Weighted clusters for the spin-1/2 Heisenberg model on a modulated checkerboard lattice, J = (1, 1, 0.5, 0.3)

Spins 1/2 sit on an infinite checkerboard lattice with a periodic pattern of couplings. Its 2D cell has eight sites (A1 to A8), and A4(0,1) is A4 shifted by (0,1) cells. Each cell's 24 bonds form four symmetry classes:
class 1, J₁ = 1: A1–A4(0,1), A2–A5, A3–A6(0,1), A7–A8 (making dimers)
class 2, J₂ = 1: A1–A5, A1–A7(−1,1), A2–A3, A2–A4, A3–A8, A4–A8, A5–A6(−1,1), A6–A7 (making squares)
class 3, J₃ = 0.5: A1–A3, A2–A7(−1,0), A4–A6, A5–A8(−1,0) (making dimers)
class 4, J₄ = 0.3: A1–A2, A1–A2(0,1), A3–A5, A3–A5(1,0), A4–A7, A4–A7(−1,0), A6–A8, A6–A8(0,−1) (making chains)
H = Σ J Sᵢ·Sⱼ counts each bond once, with ħ = 1. Bound the ground-state energy per site, e.

Bounds are rounded outwards (lower ones down, upper ones up). Unless stated otherwise, gaps and percentages come from the printed numbers.

Let c₁, c₂, c₃, c₄ be the means of ⟨S·S⟩ over each class. Then e = 0.5 c₁ + c₂ + 0.25 c₃ + 0.3 c₄. Adding angular momenta shows 2c₂ ≥ −1 on a two-arm star (A1, A5, A7(−1,1)), 2c₂ + c₃ ≥ −5/4 on a three-arm star (A1, A3, A5, A7(−1,1)), c₁ + 2c₂ + c₃ ≥ −3/2 on a four-arm star (A1, A3, A5, A4(0,1), A7(−1,1)) and c₁ + c₂ + c₄ ≥ −3/4 on a triangle (A1, A2, A5). Multiplying by 0.1, 0.05, 0.2 and 0.3 and summing gives e ≥ −0.6875.

Any state bounds e from above. These repeat a unit along the given cell vectors, perhaps with commuting or disjoint gates on top, so that interval arithmetic can evaluate them on the infinite lattice.
optimized unit | repeated by | e ≤
eight unentangled spins | (1,0) (0,1) | −0.3625 + 10⁻⁶
eight spins with 24 commuting gates exp(−iθSᶻSᶻ), one a bond, in local axes | (1,0) (0,1) | −0.5084
one 16-site cluster | (1,0) (0,2) | −0.5172
one 16-site cluster joined by four 4-site gates | (1,1) (1,−1) | −0.5361

For Anderson's cluster bound, spread one cell's total couplings, 4 for c₁, 8 for c₂, 2 for c₃ and 2.4 for c₄, over the matching terms in a cluster, to make an operator W. Averaged over its symmetry copies, ⟨W⟩ = 8e in the ground state, so e ≥ λ/8 for its lowest eigenvalue λ. The weights can be tuned, and other terms added with weights that cancel over equivalent places, since neither changes that average. These are six of 49 clusters tried with tuned weights, each the best trade-off of bound and simplicity in its size range, except IV, picked as a weaker contrast:
I, A1 with five of its six neighbours: A1, A4(0,1), A7(−1,1), A2(0,1), A3, A5
II, A1 with its six neighbours and one further site: A1, A3, A5, A2, A4(0,1), A7(−1,1), A2(0,1), A3(−1,0)
III, a triangle with eight of its ten neighbours: A1, A2, A5, A3, A6(−1,1), A8(−1,0), A3(−1,0), A7(−1,0), A7(−1,1), A4, A4(0,1)
IV, a square with its eight neighbours: A1, A3, A6(0,1), A4(0,1), A2, A5, A7(0,1), A8(0,1), A8, A2(0,1), A5(1,0), A7(−1,1)
V, a triangle with nine of its ten neighbours and one further site: A1, A2, A5, A3, A6(−1,1), A8(−1,0), A3(−1,0), A7(−1,0), A4, A1(0,−1), A7(−1,1), A4(0,1), A4(−1,0)
VI, a square with its eight neighbours and four further sites: A1, A3, A6(0,1), A4(0,1), A2, A5, A7(0,1), A8(0,1), A8, A2(0,1), A5(1,0), A7(−1,1), A4, A1(1,0), A3(0,1), A6(−1,1)

The table has certified lower bounds on e, with the number of free weights in brackets. The gap is from a row's best bound to the best trial state's energy, relative to that energy's magnitude, 0.5361.
cluster | sites | bonds by class | equal weights | tuned weights | added pair terms | added four-site terms | gap | seconds
I | 6 | 1+3+2+3 | −0.6962 | −0.5956 (5) | none free | none free | 11% | <0.1
II | 8 | 2+4+2+5 | −0.7319 | −0.5917 (9) | −0.5869 (13) | −0.5866 (28) | 9.4% | 0.2
III | 11 | 4+7+3+6 | −0.6106 | −0.5749 (16) | −0.5708 (35) | not run | 6.5% | 1
IV | 12 | 4+8+4+8 | −0.6456 | −0.5845 (4) | none free | −0.5844 (7) | 9.0% | 0.4
V | 13 | 5+9+3+8 | −0.6018 | −0.5709 (21) | −0.5649 (53) | not run | 5.4% | 9
VI | 16 | 4+16+4+8 | −0.6305 | −0.5728 (6) | −0.5681 (14) | not run | 6.0% | 17
On V, tuned weights close 47% of the gap from −0.6018 and added pair terms 9.1%. The 11 sites of III beat the 12 of IV by 0.0136.

Number the sites of VI from 1 to 16. Each row's terms share its weight evenly.
for | terms | equal weight | mean in a ground state of that W | tuned weight
c₁ | 1–4, 2–3 | 2 | −0.594 | 3
c₁ | 5–6, 7–8 | 2 | −0.603 | 1
c₂ | 1–6, 2–5, 3–7, 4–8 | 2 | −0.161 | 4
c₂ | 1–12, 2–9, 3–11, 4–10 | 2 | −0.190 | 3.1
c₂ | 5–13, 6–16, 7–14, 8–15 | 2 | −0.269 | 0.9
c₂ | 9–13, 10–15, 11–14, 12–16 | 2 | −0.571 | 0
c₃ | 1–2, 3–4 | 1 | −0.264 | 1.9
c₃ | 9–11, 10–12 | 1 | −0.308 | 0.1
c₄ | 1–5, 2–6, 3–8, 4–7 | 1.2 | 0.119 | 1
c₄ | 1–10, 2–11, 3–9, 4–12 | 1.2 | 0.135 | 1.4
Equal weights let c₂ be −0.571 on 9–13 but −0.161 on the equivalent 1–6. Tuning gives these two terms the weights 0 and 1.0, and both means become −0.399 in a mixture of the tuned W's lowest states. For total Sᶻ = 0, 1, 2, 3, 4, W's lowest levels are −4.5826, −4.5375, −4.4564, −4.3148, −4.1065, and no other sector goes below the least of them. With these rounded weights, interval Cholesky factorization proves W ≥ −4.5826, so e ≥ −0.5729. The table's −0.5728 comes from a separate certificate, with the weights tuned to seven decimals.

That optimum still tells apart operators that the lattice makes equivalent. Added terms equalize the sets (a), (b) and (c) in turn, each the best of up to four tried, using three of the eight further free weights.
set | added terms | mean just before its turn | weight
(a) | S·S on 1–15, 2–14, 3–13, 4–16 | −0.146 | 0.49
(a) | S·S on 5–12, 6–9, 7–10, 8–11 | −0.209 | −0.49
(b) | S·S on 1–9, 2–12, 3–10, 4–11 | 0.173 | −0.48
(b) | S·S on 9–14, 10–16, 11–13, 12–15 | 0.196 | 0.48
(c) | S·S on 5–7, 6–8 | −0.205 | 0.11
(c) | S·S on 13–16, 14–15 | −0.328 | −0.11
The ten earlier weights are now 3.08, 0.92, 3.96, 3.3, 0.75, −0.01, 1.71, 0.29, 0.51, 1.89. With this rounding, W ≥ −4.5516, so e ≥ −0.5690, a gain of 0.0039. With unrounded weights, the three steps bring 55.8%, 18.6% and 25.6% of the gain. The table's −0.5681 comes from a separate certificate, with all 14 free weights tuned to seven decimals.

The best lower bound is the table's entry for V with added pair terms, whose certificate isn't printed. So −0.5649 ≤ e ≤ −0.5361, which is 0.1736 to 0.2024 below the unentangled state's −0.3625. Diagonalizing 16 sites with periods (1,1) (1,−1) gives an uncertified −0.5668, which the lower bound rules out for the infinite lattice.
uncertified mean | optimum of cluster V | best trial state | difference × coefficient in e
c₁ | −0.3267 | −0.2884 | 0.0192
c₂ | −0.4015 | −0.3965 | 0.0050
c₃ | −0.2147 | −0.1746 | 0.0100
c₄ | 0.1791 | 0.1606 | −0.0056
The last column adds up to 0.0286, which differs from cluster V's gap of 0.0288 owing to rounding.

Retuning cluster V, without added terms, at other values of J₄ gives these bounds, beside its uncertified means:
J₄ | e ≥ | c₁ | c₂ | c₃ | c₄
−0.3 | −0.6955 | −0.37 | −0.38 | −0.28 | 0.22
−0.1 | −0.6519 | −0.36 | −0.38 | −0.27 | 0.21
0.1 | −0.6100 | −0.35 | −0.39 | −0.25 | 0.20
0.5 | −0.5372 | −0.28 | −0.43 | −0.18 | 0.14
0.7 | −0.5217 | −0.10 | −0.45 | −0.01 | −0.02
1.1 | −0.6131 | 0.10 | −0.28 | 0.17 | −0.39
Used as a trial state at another J₄, the original ground state has energy e + (c₄)(J₄ − 0.3), which can't be below that row's bound. Since e ≤ −0.5361, J₄ = 0.7 gives c₄ ≥ (−0.5217 + 0.5361)/0.4 ≥ 0.036.